Bounds on ground-state correlations in the Emery model on the Cu₂O₃ ladder

Spin-½ holes move on an infinite one-dimensional lattice with sites A, B, C, D and E in each cell. A and B are copper, and the rest oxygen. Each cell's bonds, with the far end's cell offset in brackets, are of two types:
  α (Cu–O): A–C, B–D, C–A(1), D–B(1)
  β (Cu–O): A–E, B–E
Coordination numbers are 3 for A and B, and 2 for C, D and E.

  H = −Σ_bonds t T_ij + Σ_sites [U d_i + ε n_i],

with T_ij = Σ_σ (c†_iσ c_jσ + h.c.), n_i = n_i↑ + n_i↓ and d_i = n_i↑ n_i↓. Here t = 1; U = 8, ε = 0 on A and B; U = 4, ε = 4 on C, D and E. There are n = 8/15 holes per site, or 8/3 per cell, and e is the ground-state energy per site. What can be proved about ⟨d(A0)⟩ and ⟨n(E0)⟩ and about other local means, in any ground state averaged over the translations and point symmetries of H? Sites are named by position, so B1 is site B of cell 1.

Bounds and proved ranges are rounded outwards (lower ends down, upper ends up). Percentages and ratios come from the printed numbers.

Averaging also over spin rotations changes none of the means bounded here. The state's expectation values (moments) have the given density, and obey four more kinds of constraint. Minimizing and maximizing a mean over all symmetric moments that do so is a semidefinite program, whose dual certifies the range.

Positivity: ⟨O†O⟩ ≥ 0 for every O on one bond, and for all linear combinations of the following. Operators are taken from windows: those of radius 0 to 3, counted in bonds, around the sites A0 C0 hold 2, 5, 9 and 15 sites. The largest supplies c_i; b_i. That of radius 1 supplies S_i; {n_i, n_i²}; c_i c_i; c†_i c_j; c_i c_j; ñ_i c_j; S_i c_j; c†_i c_j c_j; S_i S_j. Here a pair i, j is a bond; ñ_i = n_i − 1; b_iσ = (2n_i,−σ − 1)c_iσ; S is the spin. Adjoints and all spin components are included. Positivity is also imposed for all O on the sites A0 B0 E0, A0 C0 E0, A0 C0 A1 and C0 A1 C1. These involve 725 moments and give e ≥ 0.0206.

Energy: a ground state lies below every trial state. Uncorrelated sites, filled at random so as to minimize just the on-site terms, have energy 8/15. A Hartree–Fock state (local spins up to 0.41, a net spin of 0.13 per site) gives e ≤ 0.1606. Matrix-product states of bond dimension 16, 40 and 100 give e ≤ 0.0841, 0.0698 and 0.0664. So the moments' energy is held below 0.0664.

Stationarity: ⟨[H, O]⟩ = 0 for every number-conserving O. A search among O of low degree gave 50 independent equations with no new moments, raising the bound to 0.0230. Of six simple examples, the three most violated without stationarity follow. We write P_ij = c†_i↑ c†_i↓ c_j↓ c_j↑ + h.c., X_ij = Σ_σ (c†_iσ c_jσ + h.c.) n_i,−σ, Y_ij = Σ_σ (c†_iσ c_jσ + h.c.)(n_i,−σ − n_j,−σ)², S_ij = ½ c†_i σ c_j + h.c. (σ being the Pauli matrices) and R_kij = c†_k↑ c†_k↓ (c_i↓ c_j↑ + c_j↓ c_i↑) + h.c.
O = Σ_σ n_i,−σ c†_iσ c_jσ − h.c., with i = A1, j = C1, gives after merging equivalent terms
  4⟨d(A1)⟩ − ⟨n(A1) n(C1)⟩ + 4⟨S(A1)·S(C1)⟩ + 2⟨P(A1,C1)⟩ + 2⟨X(A1,C1)⟩ − 2⟨X(C1,A1)⟩ + 2⟨Y(A1,C1)⟩ + ⟨X(A1,A2)⟩ − 0.5⟨n(A1) T(C1,E1)⟩ + 2⟨S(A1)·S(C1,E1)⟩ + ⟨R(A1,C1,E1)⟩ − 0.5⟨n(A1) T(C0,C1)⟩ + 2⟨S(A1)·S(C0,C1)⟩ + ⟨R(A1,C0,C1)⟩ = 0.
From the best trial state's unrounded means these terms are about 0.213, −0.203, −0.333, 0.046, 0.440, −0.130, 0.550, 0.113, −0.080, −0.341, 0.074, −0.094, −0.333 and 0.073, with sum −0.005. Without stationarity, the moments found at the lowest and highest ⟨d(A0)⟩ make it −1.09 and 0.98.
O = Σ_σ c†_iσ c_jσ − h.c., with i = C1, j = A1, gives after merging equivalent terms
  −2⟨n(A1)⟩ + 2⟨n(C1)⟩ + 4⟨T(A1,C1)⟩ − 8⟨X(A1,C1)⟩ + 4⟨X(C1,A1)⟩ + ⟨T(C1,E1)⟩ − ⟨T(A1,A2)⟩ + ⟨T(C0,C1)⟩ = 0.
From the best trial state's unrounded means these terms are about −1.87, 0.52, 2.50, −1.76, 0.26, 0.26, −0.20 and 0.29, which cancel to two decimals. Without stationarity, the moments found at the lowest and highest ⟨d(A0)⟩ make it 1.09 and −0.98.
O = Σ_σ c†_iσ c_jσ − h.c., with i = E0, j = A0, gives after merging equivalent terms
  −2⟨n(A0)⟩ + 2⟨n(E0)⟩ − ⟨T(A0,B0)⟩ + 4⟨T(A0,E0)⟩ − 8⟨X(A0,E0)⟩ + 4⟨X(E0,A0)⟩ + 2⟨T(C0,E0)⟩ = 0.
From the best trial state's unrounded means these terms are about −1.87, 0.54, −0.24, 2.56, −1.79, 0.28 and 0.52, which cancel to two decimals. Without stationarity, the moments found at the lowest and highest ⟨d(A0)⟩ make it 1.07 and −0.95.

Stability: the state is a ground state of H − μN for some chemical potential μ, so ⟨O†[H − μN, O]⟩ ≥ 0. This is imposed for linear combinations of one-site operators from the window of radius 1. Since μ is unknown, they have to conserve N. For Hermitian O it is the sum rule ⟨[O, [H, O]]⟩ ≥ 0:
  O = d(A0) gives 2⟨X(A0,C0)⟩ + ⟨X(A0,E0)⟩ ≥ 0;
  O = n(A0) gives 2⟨T(A0,C0)⟩ + ⟨T(A0,E0)⟩ ≥ 0.

The table has the proved ranges as constraints are added, and then as some are weakened again.
constraints | ⟨d(A0)⟩ | ⟨n(E0)⟩ | seconds
single bonds and energy | 0.0000 to 0.2120 | 0.000 to 0.915 | 0.1
positivity and energy | 0.0130 to 0.1139 | 0.056 to 0.560 | 3
+ stationarity | 0.0418 to 0.0727 | 0.112 to 0.445 | 3
+ stability | 0.0418 to 0.0727 | 0.112 to 0.445 | 3
all four, with the mean-field ceiling 0.1606 | 0.0203 to 0.1023 | 0.059 to 0.606 | 2
no energy ceiling | 0.0000 to 0.4206 | 0.000 to 1.556 | 2
no energy ceiling and no stability | 0.0000 to 0.5430 | 0.000 to 1.945 | 2
For ⟨d(A0)⟩, stationarity narrows the range by 69%. With no ceiling it is 14 times as wide, and there stability cuts 23% of the range. For ⟨n(E0)⟩, stationarity narrows the range by 34%. With no ceiling it is 4.7 times as wide, and there stability cuts 20% of the range.

With all constraints, the proved ranges are these, beside uncertified values.
mean | bonds apart | proved range | best trial state | mean field
⟨n(E0)⟩ | 0 | 0.112 to 0.445 | 0.270 | 0.231
⟨n(C0)⟩ | 0 | 0.180 to 0.349 | 0.262 | 0.251
⟨n(A0)⟩ | 0 | 0.897 to 0.965 | 0.936 | 0.967
⟨d(A0)⟩ | 0 | 0.0418 to 0.0727 | 0.0532 | 0.0685
⟨d(C0)⟩ | 0 | 0.002 to 0.023 | 0.006 | 0.013
⟨d(E0)⟩ | 0 | 0.000 to 0.036 | 0.007 | 0.012
⟨T(A0,C0)⟩ | 1 | 0.538 to 0.751 | 0.624 | 0.567
⟨T(A0,E0)⟩ | 1 | 0.422 to 0.807 | 0.640 | 0.555
⟨T(C0,E0)⟩ | 2 | 0.118 to 0.389 | 0.258 | 0.311
⟨S(A0)·S(E0)⟩ | 1 | −0.192 to 0.005 | −0.089 | −0.045
⟨S(A0)·S(C0)⟩ | 1 | −0.140 to −0.029 | −0.083 | −0.051
⟨S(C0)·S(C1)⟩ | 2 | −0.106 to 0.040 | −0.008 | −0.006
⟨n(A0) n(E0)⟩ | 1 | 0.062 to 0.370 | 0.208 | 0.182
⟨n(A0) n(C0)⟩ | 1 | 0.118 to 0.278 | 0.203 | 0.200
⟨n(C0) n(C1)⟩ | 2 | 0.000 to 0.192 | 0.053 | 0.045
⟨P(A0,E0)⟩ | 1 | −0.002 to 0.048 | 0.024 | 0.035

The sign of the spin correlation is antiferromagnetic for ⟨S(A0)·S(C0)⟩, and left open for ⟨S(A0)·S(E0)⟩ and ⟨S(C0)·S(C1)⟩. The ranges prove, for instance, ⟨n(A0)⟩ > ⟨n(E0)⟩, ⟨n(A0)⟩ > ⟨n(C0)⟩, ⟨d(A0)⟩ > ⟨d(C0)⟩ and ⟨d(A0)⟩ > ⟨d(E0)⟩. They exclude the mean-field value of ⟨n(A0)⟩. The energy itself is known to 9.3% of the 0.4669 gained over the uncorrelated sites: 0.0230 ≤ e ≤ 0.0664.